An exciton moving across a magnetic field

An electron and a hole with mass ratio m_h/m_e = 7 have pseudomomentum K = 1 across a field B = 2, which puts their guiding centres K/B = 0.5 apart. In units with reduced mass and Coulomb coupling 1, their relative motion has H = ½(p + A)² + (7/32)(x − 0.5)² + (7/32)y² − 1/r, with A = (−0.75y, 0.75x, 0). Enclose E, the lowest level with even parity under z → −z, in the 3D continuum.

Bounds, including intermediate ones, are rounded outwards (lower ones down, upper ones up). Gaps and percentages come from the printed numbers.

Expanded, H = H₀ − 1/r with H₀ = ½p² + ½ρ² − (7/32)x + 0.75L_z + 7/128, where ρ² = x² + y². Its normal modes have Ω⁴ − 3.125Ω² + 49/256 = 0, or Ω = 0.25 and 1.75, and motion along z is free. So its spectrum in the sector starts at E₀ = 1.

By the diamagnetic inequality, 0.365(p + A)² − 1/r ≥ −0.5/0.73. The rest of H is at least 0.3989, so E ≥ −0.2861. Giving 0.185p² to the attraction puts its level n = 1 at −0.5/0.37. Then H₀ − 0.185p² has Ω⁴ − 2.385Ω² + 0.00455625 = 0, or Ω = 0.0437254 and 1.54373; and a classical minimum of −259/1536, so it's at least 0.6251. Together, E ≥ −0.7263. From above, the trial function e^(−λr) with nℓ, m = 1s, 0 has ⟨H⟩ = 0.5λ² − λ + 7/128 + 1/λ², and λ = 1.5 gives E ≤ 0.1242.

To prove E ≥ ε, show that H − ε has no negative eigenvalue. For a share t of the kinetic energy, write H − ε = [t(p² + λ²)/2 − 1/r] + W. The bracket is diagonal in the Sturmians, which are Coulomb functions with the common exponent λ and ⟨1/r⟩ = 1. Its entries are tλn − 1, with n = radial nodes + ℓ + 1, so only the first few are negative. If W ≥ 0, then W ≥ WP(PWP)⁻¹PW for any projector P (Aronszajn), and with P on a few Sturmians that leaves a finite matrix. For one function φ, with w = ⟨s, Wφ⟩ on each Sturmian s, the determinant changes sign, so that one negative eigenvalue is lifted, if ⟨φ, Wφ⟩ + Σw²/(tλn − 1) < 0. Sturmians left out of a table have w = 0.

Take t = 0.39, λ = 1.8 and ε = −0.12. Then H₀ − 0.195p² has Ω⁴ − 2.345Ω² + 0.00225625 = 0, or Ω = 0.0310250 and 1.53102; and a classical minimum of −0.252570, so it's at least 0.52845. That is at least ε + tλ²/2 = 0.5118, so W ≥ 0. For the single Sturmian φ with nℓ, m = 1s, 0, which L_z annihilates,
  Wφ = [1.098/r − 1.4453125 + ½ρ² − (7/32)x]φ.
The table has each operator's element between s and φ at λ = 1. By scaling, w is their sum with the weights −1.4453125/1.8 ≈ −0.80295, 0.5/1.8³ ≈ 0.085734 and −0.21875/1.8² ≈ −0.067515, plus 1.098 for s = φ.
s (nℓ, m) | overlap | ρ² | x | w | tλn − 1 | w²/(tλn − 1)
1s, 0 | 1 | 2 | 0 | 0.4665 | −0.298 | −0.7303
2s, 0 | −√2/2 | −3√2 | 0 | 0.2040 | 0.404 | 0.1030
2p, 1 | 0 | 0 | −1 | 0.06752 | 0.404 | 0.01128
2p, −1 | 0 | 0 | 1 | −0.06752 | 0.404 | 0.01128
3s, 0 | 0 | 2√3 | 0 | 0.2970 | 1.106 | 0.07975
3p, 1 | 0 | 0 | 1/2 | −0.03376 | 1.106 | 0.0010
3p, −1 | 0 | 0 | −1/2 | 0.03376 | 1.106 | 0.0010
3d, 0 | 0 | −√6 | 0 | −0.2100 | 1.106 | 0.03987
4s, 0 | 0 | −1 | 0 | −0.08573 | 1.808 | 0.0041
4d, 0 | 0 | 1 | 0 | 0.08573 | 1.808 | 0.0041
The last column and ⟨φ, Wφ⟩ = 0.4665 add up to −0.0084 < 0. That lifts the bracket's only negative entry, so E ≥ −0.12.

A mixture φ = Σ c·s does better, at t = 0.26, λ = 2.5 and ε = −0.034. Then H₀ − 0.13p² has Ω⁴ − 2.605Ω² + 0.0315063 = 0, or Ω = 0.110233 and 1.61023; and a classical minimum of −0.0450594, so it's at least 0.81517. That covers ε + tλ²/2 = 0.7785. With ⟨X⟩ for ⟨s, Xφ⟩ at λ = 2.5,
  w = ⟨s, Wφ⟩ = 1.85·n·c − 3.0363125⟨1⟩ + 0.5⟨ρ²⟩ − 0.21875⟨x⟩, as L_z annihilates φ.
s (nℓ, m) | c | ⟨1⟩ | ⟨ρ²⟩ | ⟨x⟩ | w | tλn − 1 | w²/(tλn − 1)
1s, 0 | 10 | 4.8485 | 2.0946 | 0 | 4.8257 | −0.35 | −66.535
2s, 0 | −3 | −5.2284 | −5.4033 | 0 | 2.0734 | 0.3 | 14.330
2p, 1 | 0 | 0 | 0 | −2.6182 | 0.57273 | 0.3 | 1.0934
2p, −1 | 0 | 0 | 0 | 2.6182 | −0.57273 | 0.3 | 1.0934
3s, 0 | 0 | 1.4697 | 5.9794 | 0 | −1.4728 | 0.95 | 2.2833
3p, 1 | 0 | 0 | 0 | 2.1576 | −0.47198 | 0.95 | 0.234
3p, −1 | 0 | 0 | 0 | −2.1576 | 0.47198 | 0.95 | 0.234
3d, 0 | 0 | 0 | −3.2304 | 0 | −1.6152 | 0.95 | 2.7462
4s, 0 | 0 | 0 | −3.0838 | 0 | −1.5419 | 1.6 | 1.4859
4p, 1 | 0 | 0 | 0 | −0.53666 | 0.11739 | 1.6 | 0.00861
4p, −1 | 0 | 0 | 0 | 0.53666 | −0.11739 | 1.6 | 0.00861
4d, 0 | 0 | 0 | 2.2692 | 0 | 1.1346 | 1.6 | 0.80457
5s, 0 | 0 | 0 | 0.60716 | 0 | 0.30358 | 2.25 | 0.0410
5d, 0 | 0 | 0 | −0.50798 | 0 | −0.25399 | 2.25 | 0.0287
Here Σ cw = 42.04 and the last column sums to −42.14. Their total is negative, so E ≥ −0.034.

Now P takes all Sturmians with n ≤ N. The upper bound is Rayleigh–Ritz's in the same shells, with its own λ, and both are checked in interval arithmetic.
N | functions | λ | t | lower | upper | gap/binding | seconds, given λ
1 | 1 | 1.9 | 0.38 | −0.12 | 0.13 | 0.25 | 0.03
2 | 4 | 2.4 | 0.28 | −0.019 | 0.063 | 0.083 | 0.03
3 | 10 | 2 | 0.34 | −0.001 | 0.031 | 0.033 | 0.04
5 | 35 | 2 | 0.34 | 0.0146 | 0.0179 | 0.0034 | 0.05
7 | 84 | 3 | 0.19 | 0.01657 | 0.01692 | 3.6e-4 | 0.09
10 | 220 | 3 | 0.19 | 0.0167853 | 0.0168002 | 1.5e-5 | 0.4
14 | 560 | 3 | 0.19 | 0.01679458 | 0.01679494 | 3.7e-7 | 1
The binding energy obeys 0.98320506 ≤ E₀ − E ≤ 0.98320542, and relative gaps use its lower end. The earlier lower bounds fall short of the best upper one by 31% (diamagnetic inequality), 76% (shared kinetic energy), 14% (one-function projection) and 5.2% (mixture).

Perturbation theory from −1/2 adds 135/128 at first order, and −43/12 (ℓ = 0), −0.1077 (ℓ = 1) and −5/6 (ℓ = 2) at second order. Its total, −3.97, is below the best lower bound by 405% of the binding energy.

Keeping only the lowest angular momenta, at N = 10 and the same λ, with t searched afresh:
max ℓ | its weight in ψ at N = 14 (uncertified) | lower | upper
0 | 0.9608 | −0.019 | 0.064
1 | 0.0182 | −0.004 | 0.048
2 | 0.0191 | 0.0143 | 0.0207
3 | 9.7e-4 | 0.0151 | 0.0191
4 | 8.4e-4 | 0.01649 | 0.01722

The best Ritz function's moments (uncertified), with the first trial's in brackets, are ⟨1/r⟩ ≈ 1.38 (1.50), ⟨x²⟩ ≈ 0.371 (0.444), ⟨y²⟩ ≈ 0.341 (0.444), ⟨z²⟩ ≈ 0.610 (0.444), ⟨x⟩ ≈ 0.145 (0) and ⟨L_z⟩ ≈ −0.0166 (0).

Varying K/B, which leaves E₀ the same:
K/B | binding at least | at most
0.05 | 1.02182 | 1.02183
0.3 | 1.00812 | 1.00813
0.5 | 0.98320 | 0.98321
0.65 | 0.95654 | 0.95655

The sector's lowest level of H + gx is concave in g, and its slope is the mean ⟨x⟩. So the chords between lower bounds at ±g and E ≤ 0.01679494 enclose that mean.
g | lower at g | lower at −g | mean ≥ | ≤
0.07 | 0.02527681 | 0.00486803 | 0.121 | 0.171
0.007 | 0.01779477 | 0.01576002 | 0.1428 | 0.1479
0.0007 | 0.01689614 | 0.01669267 | 0.1445 | 0.1461
The exciton's velocity is dE/dK = 7/32·(0.5 − ⟨x⟩), so 0.07741 ≤ dE/dK ≤ 0.07777, against 7/64 without the field.